Ising model on the strained honeycomb lattice, with J₁, J₂, J₃ and Y

The infinite strained honeycomb lattice has sites (0,0), (0,2), repeated with periods (1,3) and (−1,3), with metric R² = 4x² + y². Each site has a spin σ = ±1, and H = Σ J σᵢσⱼ + Σ Y σᵢσⱼσₖσₗ, counting each pair once, with couplings labelled by symmetry class. Y acts on every image of the 4-site cluster (1,−1), (0,0), (0,2), (1,3) (1 per site).

class | R² | example | pairs per site
1 | 4 | (0,0) to (0,2) | 1/2
2 | 5 | (1,−1) to (0,0) | 1
3 | 13 | (0,0) to (1,3) | 2

Bound the ground-state energy per site, E₀, for (J₁, J₂, J₃, Y) = (3, −1, 1, 1), (−4, −1, 1, 1) and (3, −1, −1, 1).

With spatial averages C = ⟨σᵢσⱼ⟩ and U = ⟨σᵢσⱼσₖσₗ⟩, the energy per site is E = (1/2)J₁C₁ + J₂C₂ + 2J₃C₃ + YU. An inequality that holds in every state of a small cluster can be averaged over all the cluster's symmetry images. That makes it a linear constraint on these moments in any configuration, periodic or not. Below, a, b, c, … are the values on a cluster's sites, in order, and brackets give the classes of their pairs. Each step adds a constraint that the last optimum violates, and minimizes E again. The steps were picked from a wider search, with the final certificate known.

For (3, −1, 1, 1), E = (3/2)C₁ − C₂ + 2C₃ + U. Term by term, E ≥ −11/2 at the moments (C₁, C₂, C₃, U) = (−1, 1, −1, −1).
On the 4-site cluster a (1,−1), b (0,0), c (0,2), d (1,3), add these lines, whose means follow the arrows:
  −(ab + cd) → −2C₂
  abcd → U
Over 2⁴ states the least sum is −1, so L₁ = 1 − 2C₂ + U ≥ 0. It was −2 at the last optimum; now linear programming gives E ≥ −9/2 at (−1, 0, −1, −1).
On the triangle a (1,−1), b (0,0), c (0,2) [bc in class 1; ab in 2; ac in 3], ⟨(a+b+c)²⟩ = 3 + 2C₁ + 2C₂ + 2C₃ ≥ 1, as the sum is odd, so L₂ = 1 + C₁ + C₂ + C₃ ≥ 0. It was −1; now E ≥ −7/2 at (−1, 1, −1, 1).
The certificate is E + 7/2 = L₁ + L₂ + (1/2)(1 + C₁) + (1 + C₃), in which no term is negative. From above, a search of periodic cells suggests σ = −1 only where y ≡ 0, 5 mod 6 (4-site cell). Per cell 2 of 2, 0 of 4 and 8 of 8 pairs are antiparallel, which matches the optimum, so E₀ = −7/2.
Relative to the ordering energy (a uniformly random configuration’s energy minus this one’s), 7/2, the gap went 57%, 29%, 0, and dropping one constraint reopens it to 57% (L₁) or 29% (L₂). For general couplings the multipliers are Y on L₁, J₂ + 2Y on L₂, (J₁ − 2J₂ − 4Y)/2 on (1 + C₁) and 2J₃ − J₂ − 2Y on (1 + C₃). Varying J₃ alone, the proof holds for J₃ ≥ 1/2. Below 1/2 the structure is beaten by σ = −1 only where x + y ≡ 0 mod 4 (4-site cell), with moments (−1, 0, 0, −1).

For (−4, −1, 1, 1), E = −2C₁ − C₂ + 2C₃ + U. With L₁ and L₂, E ≥ −5 at (1, 0, −1, −1).
On the sites of L₂, (a−b+c)² ≥ 1 gives L₃ = 1 − C₁ − C₂ + C₃ ≥ 0. It was −1; now E ≥ −4 at (1, −1, −1, −1).
On the sites of L₁, add:
  ac + bd → 2C₃
  abcd → U
Over 2⁴ states the least sum is −1, so L₄ = 1 + 2C₃ + U ≥ 0. It was −2; now E ≥ −3 at (1, 0, 0, −1).
The certificate is E + 3 = (1/4)L₁ + (1/2)L₃ + (3/4)L₄ + (3/2)(1 − C₁). Take σ = −1 only where 3x − y ≡ 0, 10 mod 12 (4-site cell). Per cell 0 of 2, 2 of 4 and 4 of 8 pairs are antiparallel, which matches the optimum, so E₀ = −3.
Relative to the ordering energy, 3, the gap went 67%, 33%, 0, and dropping one constraint reopens it to 33% (L₃) or 33% (L₄). Dropping just L₁ costs nothing. The simpler choice of σ = +1 everywhere has moments (1, 1, 1, 1), so the certificate's nonzero term is L₄ = 4, and it lies (3/4)·4 = 3 above the lower bound.

For (3, −1, −1, 1), E = (3/2)C₁ − C₂ − 2C₃ + U. With L₁ to L₄, E ≥ −9/2 at (−1, 0, 1, −1).
On the sites of L₂, (b+c−a)² ≥ 1 gives L₅ = 1 + C₁ − C₂ − C₃ ≥ 0. It was −1; now E ≥ −7/2 at (−1, −1, 1, −1).
On the sites of L₁, add:
  −(ac + bd) → −2C₃
  abcd → U
Over 2⁴ states the least sum is −1, so L₆ = 1 − 2C₃ + U ≥ 0. It was −2; now E ≥ −5/2 at (−1, 0, 0, −1).
The certificate is E + 5/2 = (1/4)L₁ + (1/2)L₅ + (3/4)L₆ + (1 + C₁). Take σ = −1 only where x + y ≡ 0 mod 4 (4-site cell). Per cell 2 of 2, 2 of 4 and 4 of 8 pairs are antiparallel, which matches the optimum, so E₀ = −5/2.
Relative to the ordering energy, 5/2, the gap went 80%, 40%, 0, and dropping one constraint reopens it to 40% (L₅) or 40% (L₆). Dropping just L₁ costs nothing. As U = −1 + (1/2)L₁ − L₅ + (1/2)L₆ + (1 + C₁), and U ≥ −1 always, any configuration within ε of E₀ has −1 ≤ U ≤ −1 + 2ε.

The searches whose results were kept took 0.4 s.